Bounds on the addition energy of a 12-site piece of the triangular lattice in the Hubbard model

The sites, with one orbital each, lie on a triangular grid:

       1
 2   3   4   5   6
   7   8       9  10  11
                    12

The 18 nearest-neighbour bonds are 2–3–4–5–6, 7–8, 9–10–11–12, 1–3, 1–4, 2–7, 3–7, 3–8, 4–8, 5–9, 6–9, 6–10 and 10–12. The Hamiltonian is H = −t Σ hᵢⱼ + U Σ nᵢ↑nᵢ↓, where hᵢⱼ = Σσ (c†ᵢσ cⱼσ + h.c.) hops along a bond. Here t = 1 and U = 3, so energies are in units of t.

E(N) is the lowest energy of this finite lattice model with N electrons and any spin. We bound Δ = E(9) + E(7) − 2E(8).

Bounds are rounded outwards (lower ones down, upper ones up). Differences and percentages come from the printed numbers.

The one-electron levels are −3.3146, −2.8291, −1.6127, −1, −0.1263, 0.3205, 1 (twice), 1.1301, 1.5396, 1.7646 and 2.1281, so eight free electrons close a shell below a gap of 0.8737. Site by site, the frontier orbitals are (0.45, −0.45, 0, 0.45, 0, −0.22, −0.45, 0, −0.22, 0, 0.22, 0.22) at −1 and (0.53, 0.43, 0.20, −0.14, −0.10, 0.06, −0.15, −0.65, 0.06, 0.05, −0.06, −0.06) at −0.1263.

energy | N = 7 | N = 8 | N = 9 | second difference
free electrons | −16.5128 | −17.5128 | −17.6391 | 0.8737
least interaction energy | 0 | 0 | 0 | 0
best determinant found (upper bounds) | −13.517 | −13.462 | −12.935 | 0.472
Lanczos vector (upper bounds) | −14.218 | −14.442 | −13.924 | 0.742

The Lanczos vectors have spins 1/2, 0 and 1/2. To prove Δ > 0, lower bounds on E(7) and E(9) must add up to more than 2×(−14.442) = −28.884. For each N we minimize ⟨H⟩ over moments for which ⟨A†B⟩ is a positive semidefinite matrix and ⟨A†(Σnᵢ − N)⟩ = 0, averaging over the four permutations of the sites that preserve H, and verify the dual solution in interval arithmetic. For N = 7 and 9 every multiplet has a member with total Sᶻ = ½, so that is fixed too. Rung 0 draws A and B from 1, cᵢσ, nᵢ, nᵢ↑nᵢ↓, cᵢ↑cᵢ↓ and the spins Sᵢ, and each later rung adds a family, all together with adjoints, spin-rotated images and i ↔ j.

rung | added | most moments | seconds | E(7) ≥ | E(8) ≥ | E(9) ≥ | Δ ≥ | Δ ≤
0 | – | 635 | 0.8 | −16.513 | −17.513 | −17.640 | −5.269 | 6.884
1 | nᵢ↓cᵢ↑ on the 12 sites | 913 | 1.5 | −14.696 | −14.949 | −14.527 | −0.339 | 1.756
2 | Sᶻᵢcⱼ↑ + S⁻ᵢcⱼ↓ on the 18 bonds | 2576 | 13 | −14.355 | −14.597 | −14.145 | 0.384 | 1.052

Rung 2 is the first to prove Δ > 0. By the last, eight electrons are favoured over both 7 and 9 for every chemical potential between −14.442 + 14.355 = −0.087 and −14.145 + 14.442 = 0.297. The last brackets on the three energies are 0.137, 0.155 and 0.221 wide, which makes that on Δ 0.668 wide, or 90% of the trial states' |Δ|.

Rung 2 gives these bounds when it is told less about the sector.

rung 2 with | E(7) ≥ | E(8) ≥ | E(9) ≥ | Δ ≥ | Δ ≤
no condition on Sᶻ | −14.423 | −14.597 | −14.190 | 0.271 | 1.052
only ⟨Σnᵢ⟩ = N | −14.423 | −14.597 | −14.190 | 0.271 | 1.052

These are some of the last rung's uncertified moments, with the symmetry-averaged trial states' in brackets.

moment | N = 7 | N = 8 | N = 9
⟨n₁⟩ | 0.495 (0.468) | 0.704 (0.685) | 0.847 (0.841)
⟨n₂⟩ | 0.501 (0.476) | 0.698 (0.691) | 0.840 (0.845)
⟨n₃⟩ | 0.601 (0.601) | 0.624 (0.622) | 0.690 (0.686)
⟨n₄⟩ | 0.619 (0.603) | 0.746 (0.769) | 0.824 (0.838)
⟨n₅⟩ | 0.636 (0.641) | 0.661 (0.652) | 0.703 (0.666)
⟨n₆⟩ | 0.596 (0.608) | 0.642 (0.651) | 0.664 (0.666)
⟨n₇⟩ | 0.577 (0.566) | 0.707 (0.733) | 0.779 (0.794)
Σ⟨nᵢ↑nᵢ↓⟩ | 0.496 (0.556) | 0.663 (0.730) | 0.811 (0.894)

Around other electron numbers, rung 2 gives:

N | E(N) ≥ | E(N) ≤ | Δ ≥ | trial Δ | Δ ≤
4 | −11.450 | −11.421 | – | – | –
5 | −12.787 | −12.698 | 0.093 | 0.293 | 0.471
6 | −13.853 | −13.682 | 0.222 | 0.448 | 0.790
7 | −14.355 | −14.218 | −0.014 | 0.312 | 0.586
8 | −14.597 | −14.442 | 0.384 | 0.742 | 1.052
9 | −14.145 | −13.924 | 0.031 | 0.615 | 1.057
10 | −13.220 | −12.791 | −0.312 | 0.365 | 1.223
11 | −11.749 | −11.293 | −0.599 | 0.448 | 1.360
12 | −9.965 | −9.347 | – | – | –